Ising model on the triangular lattice, with J₁, J₂, J₃, J₅ and J₇

The infinite triangular lattice consists of the integer points (x, y), with metric R² = x² + xy + y². Each site has a spin σ = ±1, and H = Σ J σᵢσⱼ, counting each pair once, with couplings labelled by symmetry class.

class | R² | example | pairs per site
1 | 1 | (0,0) to (1,0) | 3
2 | 3 | (0,0) to (1,1) | 3
3 | 4 | (0,0) to (2,0) | 3
5 | 9 | (0,0) to (3,0) | 3
7 | 13 | (0,0) to (3,1) | 6

Bound the ground-state energy per site, E₀, for (J₁, J₂, J₃, J₅, J₇) = (−5, 1, 1, 1, 1), (−3, −1, 1, 1, 1), (−5, −1, 1, 1, 1), (3, 1, −1, 1, 1), (−3, 1, −1, −1, 1), (3, −2, 1, 1, −3), (10, −6, 2, 3, −3) and (4, 1, 1, −1, 1).

With spatial averages C = ⟨σᵢσⱼ⟩, the energy per site is E = 3J₁C₁ + 3J₂C₂ + 3J₃C₃ + 3J₅C₅ + 6J₇C₇. An inequality that holds in every state of a small cluster can be averaged over all the cluster's symmetry images. That makes it a linear constraint on these moments in any configuration, periodic or not. Below, a, b, c, … are the values on a cluster's sites, in order, and brackets give the classes of their pairs. Each step adds a constraint that the last optimum violates, and minimizes E again. The steps were picked from a wider search, with the final certificate known.

For (−5, 1, 1, 1, 1), E = −15C₁ + 3C₂ + 3C₃ + 3C₅ + 6C₇. Term by term, E ≥ −30 at the moments (C₁, C₂, C₃, C₅, C₇) = (1, −1, −1, −1, −1).
On the straight row a (0,0), b (1,0), c (2,0) [ab, bc in class 1; ac in 3], ⟨(a−b+c)²⟩ = 3 − 4C₁ + 2C₃ ≥ 1, as the sum is odd, so L₁ = 1 − 2C₁ + C₃ ≥ 0. It was −2 at the last optimum; now linear programming gives E ≥ −24 at (1, −1, 1, −1, −1).
On the triangle a (0,0), b (1,0), c (1,1) [ab, bc in 1; ac in 2], (a−b+c)² ≥ 1 gives L₂ = 1 − 2C₁ + C₂ ≥ 0. It was −2; now E ≥ −18 at (1, 1, 1, −1, −1).
On (1,−3), (−3,0), (0,1) [all pairs in class 7], (a+b+c)² ≥ 1 gives L₃ = 1 + 3C₇ ≥ 0. It was −2; now E ≥ −14 at (1, 1, 1, −1, −1/3).
On (0,0), (1,0), (3,0) [ab in 1; bc in 3; ac in 5], (a−b+c)² ≥ 1 gives L₄ = 1 − C₁ − C₃ + C₅ ≥ 0. It was −2; now E ≥ −12 at (1/3, −1/3, −1/3, −1, −1/3).
On (0,0), (3,0), (0,3) [all pairs in class 5], (a+b+c)² ≥ 1 gives L₅ = 1 + 3C₅ ≥ 0. It was −2; now E ≥ −32/3 at (5/9, 1/9, 1/9, −1/3, −1/3).
The certificate is E + 32/3 = 4L₁ + 3L₂ + 2L₃ + L₄ + (2/3)L₅, in which no term is negative. From above, a search of periodic cells suggests σ = −1 only where y ≡ 0, 1, 2 mod 6 (6-site cell). Per cell 4 of 18, 8 of 18, 8 of 18, 12 of 18 and 24 of 36 pairs are antiparallel, which matches the optimum, so E₀ = −32/3.
Relative to the ordering energy (a uniformly random configuration’s energy minus this one’s), 32/3, the gap went 181%, 125%, 69%, 31%, 13%, 0, and dropping one constraint reopens it to 69% (L₁), 31% (L₂), 38% (L₃), 13% (L₄) or 13% (L₅). For general couplings the multipliers are J₃ − J₁ − 2J₂ on L₁, 3J₂ on L₂, 2J₇ on L₃, −J₁ − 2J₂ − 2J₃ on L₄ and (J₁ + 2J₂ + 2J₃ + 3J₅)/3 on L₅. Varying J₇ alone, the proof holds for J₇ ≥ 0.

For (−3, −1, 1, 1, 1), E = −9C₁ − 3C₂ + 3C₃ + 3C₅ + 6C₇. With L₁ to L₅, E ≥ −32/3 at (5/9, 1, 1/9, −1/3, −1/3).
On (0,0), (3,0), (1,1) [ac, bc in 2; ab in 5], (a+b−c)² ≥ 1 gives L₆ = 1 − 2C₂ + C₅ ≥ 0. It was −4/3; now E ≥ −26/3 at (5/9, 1/3, 1/9, −1/3, −1/3).
The certificate is E + 26/3 = 4L₁ + 2L₃ + L₄ + (1/6)L₅ + (3/2)L₆. Take σ = −1 only where x − y ≡ 0, 1, 2, 3, 4, 5 mod 12 (12-site cell). Per cell 8 of 36, 12 of 36, 16 of 36, 24 of 36 and 48 of 72 pairs are antiparallel, which matches the optimum, so E₀ = −26/3.
Relative to the ordering energy, 26/3, the gap went 23%, 0, and dropping one constraint reopens it to 62% (L₁), 46% (L₃), 3.8% (L₄), 3.8% (L₅) or 23% (L₆). The simpler choice of σ = −1 only where y ≡ 0, 1, 2 mod 6 (6-site cell) has moments (5/9, 1/9, 1/9, −1/3, −1/3), so the certificate's nonzero term is L₆ = 4/9, and it lies (3/2)·(4/9) = 2/3 above the lower bound.

For (−5, −1, 1, 1, 1), E = −15C₁ − 3C₂ + 3C₃ + 3C₅ + 6C₇. With L₁ to L₆, E ≥ −14 at (1, 1, 1, 1, −1/3).
On (−2,0), (0,0), (1,1) [bc in 2; ab in 3; ac in 7], (a−b+c)² ≥ 1 gives L₇ = 1 − C₂ − C₃ + C₇ ≥ 0. It was −4/3; now E ≥ −86/7 at (13/21, 3/7, 5/21, −1/7, −1/3).
The certificate is E + 86/7 = (45/7)L₁ + (11/7)L₃ + (15/7)L₄ + (6/7)L₆ + (9/7)L₇. Take σ = −1 only where x − y ≡ 0, 1, 2, 3, 4, 5, 6 mod 14 (14-site cell). Per cell 8 of 42, 12 of 42, 16 of 42, 24 of 42 and 56 of 84 pairs are antiparallel, which matches the optimum, so E₀ = −86/7.
Relative to the ordering energy, 86/7, the gap went 14%, 0, and dropping one constraint reopens it to 63% (L₁), 18% (L₃), 5.8% (L₄), 3.1% (L₆) or 14% (L₇). As C₁ = 13/21 − (3/7)L₁ + (2/21)L₃ − (1/7)L₄ + (1/7)L₆ − (2/7)L₇, any configuration within ε of E₀ has 13/21 − (2/9)ε ≤ C₁ ≤ 13/21 + (1/6)ε.

For (3, 1, −1, 1, 1), E = 9C₁ + 3C₂ − 3C₃ + 3C₅ + 6C₇. With L₁ to L₇, E ≥ −18 at (−1, −1, 1, −1/3, −1/3).
On (0,0), (1,0), (0,1) [all pairs in class 1], (a+b+c)² ≥ 1 gives L₈ = 1 + 3C₁ ≥ 0. It was −2; now E ≥ −12 at (−1/3, −1, 1, −1/3, −1/3).
On (0,0), (2,0), (0,1) [ac in 1; bc in 2; ab in 3], (b+c−a)² ≥ 1 gives L₉ = 1 − C₁ + C₂ − C₃ ≥ 0. It was −2/3; now E ≥ −10 at (−1/3, −1, 1/3, −1/3, −1/3).
The certificate is E + 10 = 2L₃ + L₅ + 4L₈ + 3L₉. Take σ = −1 only where y ≡ 0 mod 2 (2-site cell). Per cell 4 of 6, 4 of 6, 0 of 6, 4 of 6 and 8 of 12 pairs are antiparallel, and the moments are (−1/3, −1/3, 1, −1/3, −1/3), so E₀ = −10.
Relative to the ordering energy, 10, the gap went 80%, 20%, 0, and dropping one constraint reopens it to 40% (L₃), 20% (L₅), 80% (L₈) or 20% (L₉). The simpler choice of σ = +1 everywhere has moments (1, 1, 1, 1, 1), so the certificate's nonzero terms are L₃ = 4, L₅ = 4 and L₈ = 4, and it lies 2·4 + 4 + 4·4 = 28 above the lower bound.

For (−3, 1, −1, −1, 1), E = −9C₁ + 3C₂ − 3C₃ − 3C₅ + 6C₇. With L₁ to L₉, E ≥ −34/3 at (5/9, 1/9, 5/9, 1, −1/3).
On (0,0), (0,1), (3,1) [ab in 1; bc in 5; ac in 7], (a−b+c)² ≥ 1 gives L₁₀ = 1 − C₁ − C₅ + C₇ ≥ 0. It was −8/9; now E ≥ −26/3 at (5/9, 1/9, 5/9, 1/9, −1/3).
On a (1,−1), b (0,0), c (2,0), d (0,1), e (1,1) [ab, bd, ce, de in 1; ac, ad, be, cd in 2; ae, bc in 3], ⟨(a−b+c+d−e)²⟩ = 5 − 8C₁ + 8C₂ − 4C₃ ≥ 1, so L₁₁ = 1 − 2C₁ + 2C₂ − C₃ ≥ 0. It was −4/9; now E ≥ −8 at (2/3, 1/3, 1/3, 0, −1/3).
The certificate is E + 8 = (3/4)L₁ + (1/2)L₃ + (3/2)L₇ + 3L₁₀ + (9/4)L₁₁. Take σ = −1 only where y ≡ 0, 1, 2, 3 mod 8 (8-site cell). Per cell 4 of 24, 8 of 24, 8 of 24, 12 of 24 and 32 of 48 pairs are antiparallel, which matches the optimum, so E₀ = −8.
Relative to the ordering energy, 8, the gap went 42%, 8.3%, 0, and dropping one constraint reopens it to 8.3% (L₃), 38% (L₁₀) or 8.3% (L₁₁). Dropping just L₁ or L₇ costs nothing. For general couplings the multipliers are (6J₃ + 9J₅ − 9J₁ − 6J₂)/8 on L₁, (J₁ + 2J₂ + 2J₃ + 3J₅ + 8J₇)/4 on L₃, (3J₅ − 3J₁ − 6J₂ − 6J₃)/4 on L₇, −3J₅ on L₁₀ and (6J₂ + 3J₅ − 3J₁ − 6J₃)/8 on L₁₁. Varying J₂ alone, the proof holds for 0 ≤ J₂ ≤ 2. Below 0 the structure is beaten by σ = +1 everywhere, with moments (1, 1, 1, 1, 1). Above 2 it is beaten by σ = −1 only where y ≡ 0, 1, 3, 6 mod 8 (8-site cell), with moments (0, −1/3, 1/3, 2/3, −1/3).

For (3, −2, 1, 1, −3), E = 9C₁ − 6C₂ + 3C₃ + 3C₅ − 18C₇. With L₁ to L₁₁, E ≥ −27 at (−1/3, 1, −1, 1, 1).
On (0,0), (3,1), (1,3) [bc in 3; ab, ac in 7], (b+c−a)² ≥ 1 gives L₁₂ = 1 + C₃ − 2C₇ ≥ 0. It was −2; now E ≥ −21 at (−1/3, 1, 1, 1, 1).
On the sites of L₉, (a−b+c)² ≥ 1 gives L₁₃ = 1 + C₁ − C₂ − C₃ ≥ 0. It was −4/3; now E ≥ −17 at (−1/3, 1/3, 1/3, −1/3, 2/3).
On a (0,0), b (2,0), c (−1,1), d (1,1), e (2,1), f (0,2), g (1,2) [ac, bd, be, de, df, dg, eg, fg in 1; ad, bg, cf, ef in 2; ab, af, bf, cd in 3; ae, ag, bc, cg in a further class 4, with R² = 7; ce in 5], ⟨(a+b+2c−d+e−2f−g)²⟩ = 13 + 10C₁ − 16C₂ − 10C₃ + 4C₅ ≥ 1, so L₁₄ = 6 + 5C₁ − 8C₂ − 5C₃ + 2C₅ ≥ 0. It was −2/3, but (−1/3, 1/9, 5/9, −1/3, 7/9) still reaches −17.
On (1,0), (−3,1), (0,2) [ac in 2; ab, bc in 7], (a−b+c)² ≥ 1 gives L₁₅ = 1 + C₂ − 2C₇ ≥ 0. It was −4/9; now E ≥ −213/13 at (−1/3, 11/39, 11/39, −1/3, 25/39).
On (0,0), (3,1), (1,2) [bc in 2; ac in 4; ab in 7], (a−b+c)² ≥ 1 gives 1 − C₂ − C₇ + C₄ ≥ 0. On a (0,0), b (1,0), c (0,1), d (2,1), e (1,2) [ab, ac, bc, de in 1; bd, ce in 2; be, cd in 3; ad, ae in 4], ⟨(a+b+c−d−e)²⟩ = 5 + 8C₁ − 4C₂ − 4C₃ − 4C₄ ≥ 1, so 1 + 2C₁ − C₂ − C₃ − C₄ ≥ 0. Adding these two cancels C₄ and leaves L₁₆ = 2 + 2C₁ − 2C₂ − C₃ − C₇ ≥ 0. It was −2/13; now E ≥ −111/7 at (−1/3, 5/21, 5/21, −1/3, 13/21).
The certificate is E + 111/7 = L₅ + (5/7)L₈ + (45/7)L₁₂ + (6/7)L₁₅ + (24/7)L₁₆. Take σ = −1 only where x − y ≡ 0, 2, 4 mod 7 (7-site cell). Per cell 14 of 21, 8 of 21, 8 of 21, 14 of 21 and 8 of 42 pairs are antiparallel, which matches the optimum, so E₀ = −111/7.
Relative to the ordering energy, 111/7, the gap went 70%, 32%, 7.2%, 7.2%, 3.3%, 0, and dropping one constraint reopens it to 3.6% (L₅), 9.0% (L₈), 55% (L₁₂), 7.2% (L₁₅) or 3.3% (L₁₆). For general couplings the multipliers are J₅ on L₅, (7J₁ + 4J₂ + 4J₃ + 4J₇)/7 on L₈, (15J₃ − 6J₂ − 6J₇)/7 on L₁₂, (9J₂ − 12J₃ − 12J₇)/7 on L₁₅ and (−6J₂ − 6J₃ − 6J₇)/7 on L₁₆. Varying J₅ alone, the proof holds for J₅ ≥ 0.

For (10, −6, 2, 3, −3), E = 30C₁ − 18C₂ + 6C₃ + 9C₅ − 18C₇. With L₁ to L₁₆, E ≥ −85/3 at (−1/3, 1/3, 1/9, −1/3, 5/9).
The certificate is E + 85/3 = (2/3)L₅ + 7L₆ + (26/3)L₈ + 8L₁₂ + 2L₁₆. Take σ = −1 only where x − y ≡ 0, 1, 3, 5, 8, 10 mod 12 (12-site cell). Per cell 24 of 36, 12 of 36, 16 of 36, 24 of 36 and 16 of 72 pairs are antiparallel, which matches the optimum, so E₀ = −85/3.
Relative to the ordering energy, 85/3, dropping one constraint reopens the gap to 1.3% (L₅), 32% (L₆), 61% (L₈), 43% (L₁₂) or 0.94% (L₁₆). As C₂ = 1/3 + (1/6)L₅ − (1/2)L₆, any configuration within ε of E₀ has 1/3 − (1/14)ε ≤ C₂ ≤ 1/3 + (1/4)ε.

For (4, 1, 1, −1, 1), E = 12C₁ + 3C₂ + 3C₃ − 3C₅ + 6C₇. With L₁ to L₁₆, E ≥ −15 at (−1/3, −1, −1, 1, −1/3).
On the sites of L₄, (b+c−a)² ≥ 1 gives L₁₇ = 1 − C₁ + C₃ − C₅ ≥ 0. It was −2/3; now E ≥ −13 at (−1/3, −1, −1, 1/3, −1/3).
On (2,0), (0,1), (1,2) [all pairs in class 2], (a+b+c)² ≥ 1 gives L₁₈ = 1 + 3C₂ ≥ 0. It was −2; now E ≥ −11 at (−1/3, −1/3, −1, 1/3, −1/3).
On (0,0), (2,0), (0,2) [all pairs in class 3], (a+b+c)² ≥ 1 gives L₁₉ = 1 + 3C₃ ≥ 0. It was −2, but (−1/3, −1/3, −1/3, 1, −1/3) still reaches −11.
On a (0,0), b (1,0), c (2,0), d (0,1), e (0,2) [ab, ad, bc, bd, de in 1; be, cd in 2; ac, ae, ce in 3], ⟨(a+b+c+d+e)²⟩ = 5 + 10C₁ + 4C₂ + 6C₃ ≥ 1, so L₂₀ = 2 + 5C₁ + 2C₂ + 3C₃ ≥ 0. It was −4/3; now E ≥ −29/3 at (−1/3, −1/3, 1/9, 1, −1/3).
On the sites of L₄, (a+b−c)² ≥ 1 gives L₂₁ = 1 + C₁ − C₃ − C₅ ≥ 0. It was −4/9; now E ≥ −9 at (−1/3, 1/3, −1/3, 1, −1/3).
On a (1,−1), b (2,−1), c (0,0), d (1,0), e (2,0), f (0,1), g (1,1), k (2,1), l (0,2), m (1,2), add these lines, whose means follow the arrows:
  3(ab + ac + km + lm) + 2(bd + be + cd + cf + de + df + dg + eg + ek + fg + fl + gk + gl) + ad + gm → 40C₁
  2(bc + bg + cg + dk + dl + ef + kl) + ae + af + em + fm → 18C₂
  2(bf + bk + ce + cl + el + fk) + ag + dm → 14C₃
  −8am → −8C₅
  2(bl + ck) − (ak + al + bm + cm) → 0, in class 4
Over 2¹⁰ states the least sum is −16, so L₂₂ = 8 + 20C₁ + 9C₂ + 7C₃ − 4C₅ ≥ 0. It was −2; now E ≥ −25/3 at (−1/3, 5/9, −1/3, 1, −1/3).
The certificate is E + 25/3 = 2L₃ + (16/9)L₈ + (2/9)L₁₉ + (1/3)L₂₂ + (5/3)(1 − C₅). Take σ = +1 only at (0,0), (2,0), (1,1), (2,2), with periods (3,0), (0,3) (9-site 3×3 cell). Per cell 18 of 27, 6 of 27, 18 of 27, 0 of 27 and 36 of 54 pairs are antiparallel, which matches the optimum, so E₀ = −25/3.
Relative to the ordering energy, 25/3, the gap went 80%, 56%, 32%, 32%, 16%, 8.0%, 0, and dropping one constraint reopens it to 34% (L₃), 7.0% (L₈) or 8.0% (L₂₂). Dropping just L₁₉ costs nothing. The simpler choice of σ = −1 only where x − y ≡ 0 mod 3 (3-site √3×√3 cell) has moments (−1/3, 1, −1/3, 1, −1/3), so the certificate's nonzero term is L₂₂ = 4, and it lies (1/3)·4 = 4/3 above the lower bound.

The searches whose results were kept took 1 s.